Hydrogen in a spherical cavity: Temple and Lehmann bounds

In atomic units, H = −½∇² − 1/r acts in the 3D continuum region r < 1, with ψ = 0 at r = 1. Enclose E, the lowest level with ℓ = 1. Levels are counted within that sector.

Bounds, including intermediate ones, are rounded outwards (lower ones down, upper ones up). Gaps and percentages come from the printed numbers.

If E < ρ ≤ E₂, the second level, then (H − E)(H − ρ) ≥ 0. That gives Temple's E ≥ ⟨H⟩ − variance/(ρ − ⟨H⟩) whenever ⟨H⟩ < ρ. Removing the wall at r = 1 lowers every level, to the Coulomb level n = 1 + 2 = 3, so E₂ ≥ −1²/(2·3²) ≥ −0.05556. A share 0.065 of the kinetic energy holds −1/r above its level n = 2, −0.125/0.065. The other 0.935 sees the empty cavity, whose second level exceeds 29.83, so E₂ ≥ 0.935·29.83 − 0.125/0.065 ≥ 25.96. The tangent 1/r ≤ (11/32)/r² + 8/11 turns the empty cavity's Bessel order 3/2 into 5/4. That function's second positive zero exceeds 7.372, so E₂ ≥ 7.372²/2 − 8/11 ≥ 26.44. Rounding down, take ρ = 26.

Put r = x and write the radial function as r f(x). On 0 < x < 1,
  Hf = [−x f″ − 4f′ − 2f]/(2x).
The measure is x⁴ dx, and f needs f(1) = 0. The first three basis functions are
  f₁ = 1 − x,  Hf₁ = 1/x + 1
  f₂ = x − x²,  Hf₂ = −2/x + 4 + x
  f₃ = x² − x³,  Hf₃ = −5 + 8x + x²
i, j | ⟨fᵢ, fⱼ⟩ | ⟨fᵢ, Hfⱼ⟩ | ⟨Hfᵢ, Hfⱼ⟩
1, 1 | 1/105 | 1/12 | 31/30
1, 2 | 1/168 | 2/35 | 1
2, 2 | 1/252 | 13/280 | 127/105
1, 3 | 1/252 | 1/24 | 139/140
2, 3 | 1/360 | 19/504 | 1097/840
3, 3 | 1/495 | 83/2520 | 94/63

Alone, f₁ has ⟨H⟩ = 35/4 ≈ 8.750 and variance 31.94. Subtracting 31.94/17.25 ≈ 1.852 gives E ≥ 6.89.
The 2×2 secular equation 5ε² − 196ε + 1278 = 0 has roots 8.2616 and 30.939 (rounded up), so E ≤ 8.2616. Lehmann's vector, which maximizes the Temple bound, is near
  f = 3f₁ − 2f₂ = 3 − 5x + 2x²,
  Hf = 7/x − 5 − 2x,
with ⟨H⟩ = 315/38 ≈ 8.289 and variance 2.179. Subtracting 2.179/17.71 ≈ 0.123 gives E ≥ 8.166.
The 3×3 secular equation 4ε³ − 423ε² + 11028ε − 64317 = 0 has roots 8.2255, 28.197 and 69.328 (rounded up), so E ≤ 8.2255. Lehmann's vector is near
  f = 7f₁ + 3f₂ − 6f₃ = 7 − 4x − 9x² + 6x³,
  Hf = 1/x + 49 − 45x − 6x²,
with ⟨H⟩ = 29843/3620 ≈ 8.2439 and variance 0.4930. Subtracting 0.4930/17.76 ≈ 0.0278 gives E ≥ 8.2161.

More polynomials close the gap, which is given relative to Δ = E₂ − E ≈ 19.3:
functions | Ritz upper | Temple with Ritz's vector | Lehmann lower | gap/Δ | seconds
1 | 8.8 | 6.8 | 6.8 | 0.10 | 0.001
2 | 8.262 | 8.118 | 8.166 | 0.0050 | 0.003
3 | 8.2255 | 8.1970 | 8.2165 | 4.7e-4 | 0.003
4 | 8.22318 | 8.22263 | 8.22291 | 1.4e-5 | 0.004
6 | 8.22313833 | 8.22313795 | 8.22313812 | 1.1e-8 | 0.007

The lower bound that each floor gives, with three functions (the last is min Hψ/ψ for a polynomial with one node):
floor | ρ | Lehmann
free atom | −0.05556 | no bound
shared kinetic energy | 25.96 | 8.21649
inverse-square tangent | 26.44 | 8.21734
local energy | 27.4 | 8.21930
At ρ = 26, raising the lower bound from 8.2165 to 8.22313812 closes 74% of the 3-function gap.

Local-energy bounds on the same level with ∂ψ/∂r = −σψ at r = 1:
σ | lower | upper
0 | 0.844 | 0.845
1 | 2.373 | 2.374
10 | 6.563 | 6.564
∞ (ψ = 0) | 8.223 | 8.224